Weighted clusters for the spin-1/2 Heisenberg model in a field on the J₁–J₂ body-centred cubic lattice, J = (1, 0.6), h = 1.5

Spins 1/2 sit on the infinite J₁–J₂ body-centred cubic lattice. Its 3D cell has one site (A), and A(1,0,0) is A shifted by (1,0,0) cells. Each cell's seven bonds form two symmetry classes:
class 1, J₁ = 1: A–A(1,0,0), A–A(0,1,0), A–A(0,0,1), A–A(1,1,1) (first neighbours, making a connected net)
class 2, J₂ = 0.6: A–A(1,1,0), A–A(1,0,1), A–A(0,1,1) (second neighbours, making separate nets)
H = Σ J Sᵢ·Sⱼ − h Σ Sᶻᵢ counts each bond once, with h = 1.5 and ħ = 1. Bound the ground-state energy per site, e.

Bounds are rounded outwards (lower ones down, upper ones up). Unless stated otherwise, gaps and percentages come from the printed numbers.

Let c₁, c₂ be the means of ⟨S·S⟩ over each class and m that of ⟨Sᶻ⟩ over the sites. Then e = 4c₁ + 1.8 c₂ − 1.5 m. Let each bond take the field (15/116)|J| from each end. One bond splits by its total Sᶻ, with levels −0.75, 0.25, 7/58, 11/29 in class 1; −0.45, 0.15, 21/290, 33/145 in class 2. Term by term, e ≥ −4 × 0.75 − 3 × 0.45 = −4.3500.

Any state bounds e from above. These repeat a unit along the given cell vectors, perhaps with commuting or disjoint gates on top, so that interval arithmetic can evaluate them on the infinite lattice.
optimized unit | repeated by | e ≤
two unentangled spins | (1,1,0) (1,0,1) (0,1,1) | −0.6203
two spins with 14 commuting gates exp(−iθSᶻSᶻ), one a bond, in local axes | (1,1,0) (1,0,1) (0,1,1) | −0.7789
one 16-site cluster | (2,2,0) (2,0,2) (0,2,2) | −0.7195
one 16-site cluster joined by four 4-site gates | (2,2,0) (2,0,2) (0,2,2) | −0.7606

For Anderson's cluster bound, spread one cell's total couplings, 4 for c₁, 1.8 for c₂ and −1.5 for m, over the matching terms in a cluster, to make an operator W. Averaged over its symmetry copies, ⟨W⟩ = e in the ground state, so e ≥ λ for its lowest eigenvalue λ. The weights can be tuned, and other terms added with weights that cancel over equivalent places, since neither changes that average. These are six of 50 clusters tried with tuned weights, each the best trade-off of bound and simplicity in its size range, except IV, picked as a weaker contrast:
I, a triangle with two of its 25 neighbours: A, A(1,0,0), A(0,0,−1), A(1,1,0), A(0,−1,−1)
II, a tetrahedron with three of its 28 neighbours: A, A(1,0,0), A(0,0,−1), A(0,−1,−1), A(−1,−1,−1), A(1,1,0), A(1,0,−1)
III, a triangle with six of its 25 neighbours: A, A(1,0,0), A(0,0,−1), A(1,1,0), A(0,−1,−1), A(0,1,0), A(0,−1,0), A(1,1,1), A(−1,−1,−1)
IV, A with eight of its 14 neighbours: A, A(1,0,0), A(−1,0,0), A(0,1,0), A(0,−1,0), A(0,0,1), A(0,0,−1), A(1,1,1), A(−1,−1,−1)
V, A with eleven of its 14 neighbours: A, A(−1,0,0), A(1,0,0), A(0,−1,0), A(0,0,−1), A(1,1,1), A(0,1,0), A(0,0,1), A(−1,−1,−1), A(−1,−1,0), A(−1,0,−1), A(0,1,1)
VI, a triangle with eleven of its 25 neighbours: A, A(1,0,0), A(0,0,−1), A(1,0,−1), A(1,0,1), A(−1,0,−1), A(−1,0,0), A(0,0,1), A(0,1,0), A(0,−1,0), A(1,1,1), A(−1,−1,−1), A(−1,−1,0), A(0,1,1)

The table has certified lower bounds on e, with the number of free weights in brackets. The gap is from a row's best bound to the best trial state's energy, relative to that energy's magnitude, 0.7789.
cluster | sites | bonds by class | equal weights | tuned weights | added pair terms | added three-site terms | gap | seconds
I | 5 | 6+3 | −1.3667 | −1.2633 (4) | −1.2521 (8) | −1.2168 (15) | 56% | 0.1
II | 7 | 10+6 | −1.2609 | −1.1006 (12) | −1.0834 (30) | −1.0547 (88) | 35% | 0.5
III | 9 | 14+9 | −1.2281 | −0.9810 (9) | −0.9698 (25) | −0.9585 (89) | 23% | 3
IV | 9 | 8+12 | −1.4167 | −1.1757 (1) | none free | none free | 51% | 2
V | 12 | 20+15 | −1.2152 | −0.9140 (14) | −0.9065 (46) | −0.8989 (214)* | 15% | 48
VI | 14 | 26+16 | −1.1095 | −0.9002 (20) | −0.8816 (74)* | not run | 13% | 59
A * marks a search that stopped early. On VI, tuned weights close 63% of the gap from −1.1095 and added pair terms 5.6%. The 7 sites of II beat the 9 of IV by 0.121.

Number the sites of V from 1 to 12. Each row's terms share its weight evenly.
for | terms | equal weight | mean in a ground state of that W | tuned weight
c₁ | 1–2 | 0.2 | −0.268 | 0.475
c₁ | 1–3 | 0.2 | 0.067 | 0.276
c₁ | 1–4, 1–5, 1–6 | 0.6 | −0.263 | 1.008
c₁ | 1–7, 1–8, 1–9 | 0.6 | −0.301 | 1.214
c₁ | 2–10, 2–11, 2–12 | 0.6 | −0.354 | 0.305
c₁ | 4–10, 5–11, 6–12 | 0.6 | −0.280 | 0.214
c₁ | 7–11, 7–12, 8–10, 8–12, 9–10, 9–11 | 1.2 | −0.372 | 0.508
c₂ | 1–10, 1–11, 1–12 | 0.36 | 0.215 | 0.864
c₂ | 2–7, 2–8, 2–9 | 0.36 | 0.210 | 0.343
c₂ | 3–4, 3–5, 3–6 | 0.36 | −0.363 | 0.137
c₂ | 4–8, 4–9, 5–7, 5–9, 6–7, 6–8 | 0.72 | 0.129 | 0.456
m | 1 | −0.125 | −0.249 | −0.608
m | 2 | −0.125 | 0.240 | −0.136
m | 3 | −0.125 | −0.084 | −0.042
m | 4, 5, 6 | −0.375 | 0.288 | −0.205
m | 7, 8, 9 | −0.375 | 0.283 | −0.299
m | 10, 11, 12 | −0.375 | −0.207 | −0.21
Equal weights let c₁ be −0.372 on 7–11 but 0.067 on the equivalent 1–3. Tuning gives these two terms the weights 0.085 and 0.28, and both means become −0.237 in a mixture of the tuned W's lowest states. For total Sᶻ = 1, 2, 3, 4, 5, W's lowest levels are −0.9140, −0.9140, −0.9142, −0.9137, −0.8498, and no other sector goes below the least of them. With these rounded weights, interval Cholesky factorization proves W ≥ −0.9142, so e ≥ −0.9142. The table's −0.9140 comes from a separate certificate, with the weights tuned to seven decimals.

That optimum still tells apart operators that the lattice makes equivalent. Added terms equalize the sets (a) and (b) in turn, each the best of up to four tried, using four of the 32 further free weights.
set | added terms | mean just before its turn | weight
(a) | Sᶻ₃Sᶻ₁₀, Sᶻ₃Sᶻ₁₁, Sᶻ₃Sᶻ₁₂ | 0.022 | 0.03
(a) | Sᶻ₄Sᶻ₁₂, Sᶻ₅Sᶻ₁₂, Sᶻ₅Sᶻ₁₀, Sᶻ₆Sᶻ₁₀, Sᶻ₄Sᶻ₁₁, Sᶻ₆Sᶻ₁₁ | −0.015 | −0.012
(a) | Sᶻ₉Sᶻ₁₂, Sᶻ₇Sᶻ₁₀, Sᶻ₈Sᶻ₁₁ | 0.003 | −0.018
(b) | SˣSˣ + SʸSʸ on 3–10, 3–11, 3–12 | −0.035 | 0.017
(b) | SˣSˣ + SʸSʸ on 4–11, 4–12, 5–10, 5–12, 6–10, 6–11 | −0.058 | 0.002
(b) | SˣSˣ + SʸSʸ on 7–10, 8–11, 9–12 | −0.074 | −0.019
The 17 earlier weights are now 0.471, 0.284, 1.022, 1.215, 0.292, 0.215, 0.501, 0.852, 0.342, 0.15, 0.456, −0.61, −0.134, −0.046, −0.208, −0.299, −0.203. With this rounding, W ≥ −0.9133, so e ≥ −0.9133, a gain of 0.0009. With unrounded weights, the two steps bring 58% and 42% of the gain. The table's −0.9065 comes from a separate certificate, with all 46 free weights tuned to seven decimals.

The best lower bound is the table's entry for VI with added pair terms, whose certificate isn't printed. So −0.8816 ≤ e ≤ −0.7789, which is 0.1586 to 0.2613 below the unentangled state's −0.6203.
uncertified mean | optimum of cluster VI | best trial state | difference × coefficient in e
c₁ | −0.2593 | −0.2667 | −0.0296
c₂ | 0.1520 | 0.2247 | 0.1309
m | 0.0784 | 0.0777 | 0.0011
The last column adds up to 0.1024, which differs from cluster VI's gap of 0.1027 as its optimum's means are only approximate.

Retuning cluster V, without added terms, at other values of h gives these bounds, beside its uncertified means:
h | e ≥ | c₁ | c₂ | m
0 | −0.8528 | −0.25 | 0.09 | 0.00
0.5 | −0.8602 | −0.25 | 0.09 | 0.03
1 | −0.8806 | −0.25 | 0.09 | 0.05
2 | −0.9597 | −0.23 | 0.09 | 0.10
2.5 | −1.0183 | −0.22 | 0.10 | 0.13
3.5 | −1.1751 | −0.18 | 0.11 | 0.18
Used as a trial state at another h, the original ground state has energy e + (−m)(h − 1.5), which can't be below that row's bound. Since e ≤ −0.7789, h = 3.5 gives m ≤ (−1.1751 + 0.7789)/(−2) ≤ 0.199 and h = 0 gives m ≥ (−0.8528 + 0.7789)/1.5 ≥ −0.050.